A one-dimensional mixture of two Bose gases and one Fermi gas with contact repulsion

Spinless particles fill an infinite line, with ħ = 1, total density 1 and pair potentials λc δ(x − x′). We bound the ground-state energy per particle, E, at λ = 0.05, 0.2, 1 and 2.

Species | Density | Mass | c with A | c with B | c with C
A (boson) | 0.2 | 1 | 3 | 2 | 2
B (boson) | 0.4 | 2 | 2 | 3 | 2
C (fermion) | 0.4 | 1 | 2 | 2 | –

Bounds on E and e(γ) are rounded outwards (lower ones down, upper ones up). Gaps come from the printed numbers.

A Lieb–Liniger gas of density n, inverse mass μ and coupling g has the energy density μn³e(γ)/2, with γ = g/(μn). Here e rises from γ at weak coupling to π²/3, and is enclosed from its integral equation, at the unrounded γ. The lowest state of any symmetry is bosonic, so this is a lower bound for any set of species that share μ and g. Split H into such pieces, where the μ's of those that hold a species add to at most its 1/mass, and the g's of those that hold a pair to at most its λc. The pieces' energies add to a lower bound. Like fermions never meet, so their coupling counts as ∞.

λ | Piece | n | μ | g | γ | e(γ) ≥ | Energy
0.05 | ABC | 1 | 0.074 | 0.1 | 1.35 | 0.8000 | 0.02960
0.05 | A | 0.2 | 0.926 | 0.05 | 0.270 | 0.2151 | 0.00080
0.05 | B | 0.4 | 0.426 | 0.05 | 0.293 | 0.2315 | 0.00316
0.05 | C | 0.4 | 0.926 | ∞ | ∞ | 3.289 | 0.09746
So E ≥ 0.1310.
0.2 | ABC | 1 | 0.28 | 0.4 | 1.43 | 0.8327 | 0.1166
0.2 | A | 0.2 | 0.72 | 0.2 | 1.39 | 0.8161 | 0.0024
0.2 | B | 0.4 | 0.22 | 0.2 | 2.27 | 1.141 | 0.0080
0.2 | C | 0.4 | 0.72 | ∞ | ∞ | 3.289 | 0.0758
So E ≥ 0.202.
1 | ABC | 1 | 0.5 | 2 | 4.00 | 1.584 | 0.3960
1 | A | 0.2 | 0.5 | 1 | 10.0 | 2.310 | 0.0046
1 | C | 0.4 | 0.5 | ∞ | ∞ | 3.289 | 0.0526
So E ≥ 0.453. Unused coupling: BB 1.
2 | ABC | 1 | 0.5 | 4 | 8.00 | 2.146 | 0.5365
2 | A | 0.2 | 0.5 | 2 | 20.0 | 2.724 | 0.0054
2 | C | 0.4 | 0.5 | ∞ | ∞ | 3.289 | 0.0526
So E ≥ 0.594. Unused coupling: BB 2.

From above, a group of species shares one Lieb–Liniger wavefunction, with μ averaged over its particles and g over its pairs. Groups that overlap are independent, and add the mean field λc n n′ for each two of their species. Separate domains divide the line; n is then the density inside one, and its energy is weighted by its share.

λ | Group | Domain (share) | n | μ | g | γ | e(γ) ≤ | Energy
0.05 | AB | 1 (1) | 0.6 | 2/3 | 23/180 | 0.319 | 0.2495 | 0.01796
0.05 | C | 1 (1) | 0.4 | 1 | ∞ | ∞ | 3.290 | 0.10528
Mean field adds 0.02400, so E ≤ 0.1473.
0.2 | AB | 1 (1) | 0.6 | 2/3 | 23/45 | 1.28 | 0.7682 | 0.0553
0.2 | C | 1 (1) | 0.4 | 1 | ∞ | ∞ | 3.290 | 0.1053
Mean field adds 0.0960, so E ≤ 0.257.
1 | AB | 1 (1) | 0.6 | 2/3 | 23/9 | 6.39 | 1.970 | 0.1418
1 | C | 1 (1) | 0.4 | 1 | ∞ | ∞ | 3.290 | 0.1053
Mean field adds 0.4800, so E ≤ 0.728.
2 | AB | 1 (0.51) | 20/17 | 2/3 | 46/9 | 6.52 | 1.986 | 0.5498
2 | C | 2 (0.49) | 40/49 | 1 | ∞ | ∞ | 3.290 | 0.4385
So E ≤ 0.989.

Method | λ = 0.05 | λ = 0.2 | λ = 1 | λ = 2
E ≥, pieces of one species (0.02 s per λ) | 0.1154 | 0.132 | 0.156 | 0.163
E ≥, pieces of up to two species (0.05 s) | 0.1258 | 0.180 | 0.349 | 0.439
E ≥, pieces of up to three species (0.07 s) | 0.1310 | 0.202 | 0.453 | 0.594
E ≤, all independent | 0.1475 | 0.261 | 0.797 | 1.444
E ≤, one group | 1.3160 | 1.316 | 1.316 | 1.316
E ≤, all apart | 0.2806 | 0.471 | 0.844 | 1.003
E ≤, best grouping | 0.1473 | 0.257 | 0.728 | 0.989
best gap/upper bound | 11% | 21% | 38% | 40%